Boundary terms in a cluster bound for the spinless t–V model on the simple cubic lattice at n = 1/3

Spinless fermions move on an infinite three-dimensional lattice. The bond vectors, in the lattice basis, are (1,0,0), (0,1,0), (0,0,1). Each site has six bonds.

  H = Σ_bonds [−t T_ij + V n_i n_j],

with T_ij = c†_i c_j + h.c. and n_i = c†_i c_i. Here t = 1 and V = 1. There are n = 1/3 fermions per site, and e is the ground-state energy per site.

Take the cluster 010 011 012 101 110 111 112 121 211, with sites numbered 1 to 9 in that order. Sites are named by position, so 100 is the site at (1,0,0). Which equalities between the means of equivalent operators raise its lower bound on e most, once the weights of H's own terms are optimized?

Bounds are rounded outwards (lower ones down, upper ones up). Gaps and percentages come from the printed numbers.

Averaging a ground state over the lattice's symmetries keeps its energy and gives equivalent terms equal means. So if a cluster operator h has the same total coefficient, for each type of term, as one cell of H − μ Σ n_i, then e − (1/3)μ = ⟨h⟩, which is at least the lowest level λ of h over all sectors of particle number. Each bound has its own best μ, and a cluster's means refer to a mixture of the lowest states of h with the right density. The cluster has the bonds 12 15 23 26 37 46 56 67 68 69. Equal weights give
  h = −0.3(T_12 + T_15 + T_23 + T_26 + T_37 + T_46 + T_56 + T_67 + T_68 + T_69) + 0.3(n_1 n_2 + n_1 n_5 + n_2 n_3 + n_2 n_6 + n_3 n_7 + n_4 n_6 + n_5 n_6 + n_6 n_7 + n_6 n_8 + n_6 n_9) − μ[(1/9)(n_1 + n_2 + n_3 + n_4 + n_5 + n_6 + n_7 + n_8 + n_9)],
and e ≥ −1.2891 at μ ≈ 0.00. The largest sector has 126 states. Some of the means that should agree are (uncertified)
  T_12 0.485, T_15 0.788, T_26 0.175, T_46 0.510, T_56 0.263, T_69 0.510;
  n_1 n_2 0.056, n_1 n_5 0.024, n_2 n_6 0.076, n_4 n_6 0.012, n_5 n_6 0.105, n_6 n_9 0.012;
  n_1 0.562, n_2 0.227, n_4 0.192, n_5 0.332, n_6 0.409, n_9 0.192.
The optimized weights, at μ = 0.34, round to
  h = −0.1(T_12 + T_23)/2 − 0.11(T_15 + T_37)/2 − 0.47 T_26 − 1.4(T_46 + T_68 + T_69)/3 − 0.92(T_56 + T_67)/2 + 0.19(n_1 n_2 + n_2 n_3)/2 + 0.09(n_1 n_5 + n_3 n_7)/2 + 0.82 n_2 n_6 + 0.69(n_4 n_6 + n_6 n_8 + n_6 n_9)/3 + 1.21(n_5 n_6 + n_6 n_7)/2 + 0.04(n_1 + n_3)/2 − 0.16 n_2 − 0.2(n_4 + n_8 + n_9)/3 − 0.26(n_5 + n_7)/2 + 0.24 n_6.
With 0, 1, 2, … fermions the lowest levels are about 0.00, −1.086, −1.098, −1.100, −1.093, −1.099, −1.098, −0.94, −0.74, 2.66. The proved minimum gives e ≥ −1.0996 + 0.34 × 1/3 ≥ −0.9863. A separate certificate, not shown, has less rounded coefficients, and its own minimum over all particle numbers gives −0.9851.

Upper bounds come from trial states. Uncorrelated sites, filled at random, have energy 1/3. A Hartree–Fock state with about equal densities on all sites gives e ≤ −0.6392. Separate rods holding 13/18 of the bonds, in matrix-product states of bond dimension 50, give e ≤ −0.4977. A gap is the distance from a lower bound to −0.6392, relative to the energy 1/3 + 0.6392 ≈ 0.9725 gained over the uncorrelated sites.

If operators F and G are equivalent in the lattice, a multiple of F − G may be added to h, and the best one forces ⟨F⟩ = ⟨G⟩. Below, operators are averaged over the permutations generated by (4 8) and (1 3)(5 7). For the five types of operator whose means disagree most, among simple ones on up to three orbitals, imposing just the most violated relation gives
  T_13 − T_29, with mean 0.321: e ≥ −0.9804;
  T_17 − T_19, with mean 0.298: e ≥ −0.9809;
  T_49 − T_24, with mean 0.237: e ≥ −0.9755;
  n_6 T_13 − n_9 T_48, with mean 0.163: e ≥ −0.9809;
  n_4 n_8 n_9 − n_1 n_3 n_6, with mean 0.143: e ≥ −0.9744.
Each step below makes such trials and keeps the best, reoptimizing all coefficients. An arrow is a translation, and ~ another symmetry.
step | F | G | their sites | ⟨F⟩, ⟨G⟩ before | both after | lower bound | its rise as a share of the starting gap
1 | n_4 n_8 n_9 | n_1 n_3 n_6 | 101 121 211 ~ 010 012 111 | 0.179, 0.036 | 0.073 | −0.9744 | 3.1%
2 | T_25 | T_24 | 011 110 ~ 011 101 | 0.283, 0.021 | 0.186 | −0.9665 | 2.3%
3 | T_49 | T_16 | 101 211 ~ 010 111 | 0.323, 0.042 | 0.056 | −0.9627 | 1.1%
4 | T_59 | T_16 | 110 211 → 010 111 | 0.263, 0.056 | 0.096 | −0.9531 | 2.8%
5 | n_4 T_19 | n_4 T_17 | 101 010 211 ~ 101 010 112 | 0.018, −0.086 | −0.023 | −0.9506 | 0.7%
6 | n_6 T_48 | n_6 T_57 | 111 101 121 ~ 111 110 112 | 0.038, −0.018 | −0.020 | −0.9467 | 1.1%
7 | n_2 T_45 | n_5 T_49 | 011 101 110 ~ 110 101 211 | 0.054, −0.033 | 0.020 | −0.9438 | 0.8%
8 | n_5 n_9 | n_1 n_6 | 110 211 → 010 111 | 0.167, 0.119 | 0.121 | −0.9418 | 0.6%
9 | T_48 | T_13 | 101 121 ~ 010 012 | 0.168, 0.015 | 0.101 | −0.9406 | 0.3%

At step 4 the largest mismatch, 0.281 between T_48 and T_29, would have gained 0.0020, against 0.0096 for the one kept.

Optimizing the weights of H's terms imposes 15 relations and gives −0.9851. Whole families add to that:
family | more relations | lower bound | share of that gap closed
+ T_ij | 9 | −0.9520 | 10%
+ n_k n_i n_j | 28 | −0.9580 | 7.8%
+ n_i n_j | 9 | −0.9668 | 5.3%
+ the families on up to two orbitals together | 18 | −0.9372 | 14%
+ the families on up to three orbitals together | 125 | −0.9193 | 19%
The single families' largest mismatches at the optimized weights are T_13 0.354 against T_29 0.033; n_4 n_8 n_9 0.179 against n_1 n_3 n_6 0.036; n_2 n_9 0.197 against n_1 n_3 0.087.
The last row includes 79 relations from families that were not tried alone. The last row took 12 s from a warm start, and the nine chosen relations reach 68% of its gain over their starting point.

The gap 0.2801 of the best bound splits among the terms of H by the difference of their uncertified means:
term | coefficient per site | mean in the bound | in the best trial state | part of the gap
T_ij | −3 | 0.3685 | 0.3015 | 0.201
n_i n_j | 3 | 0.0621 | 0.0884 | 0.079

Result: −0.9193 ≤ e ≤ −0.6392, a gap of 29%. The lower bound comes from adding the families on up to three orbitals together, by a separate certificate that is not shown.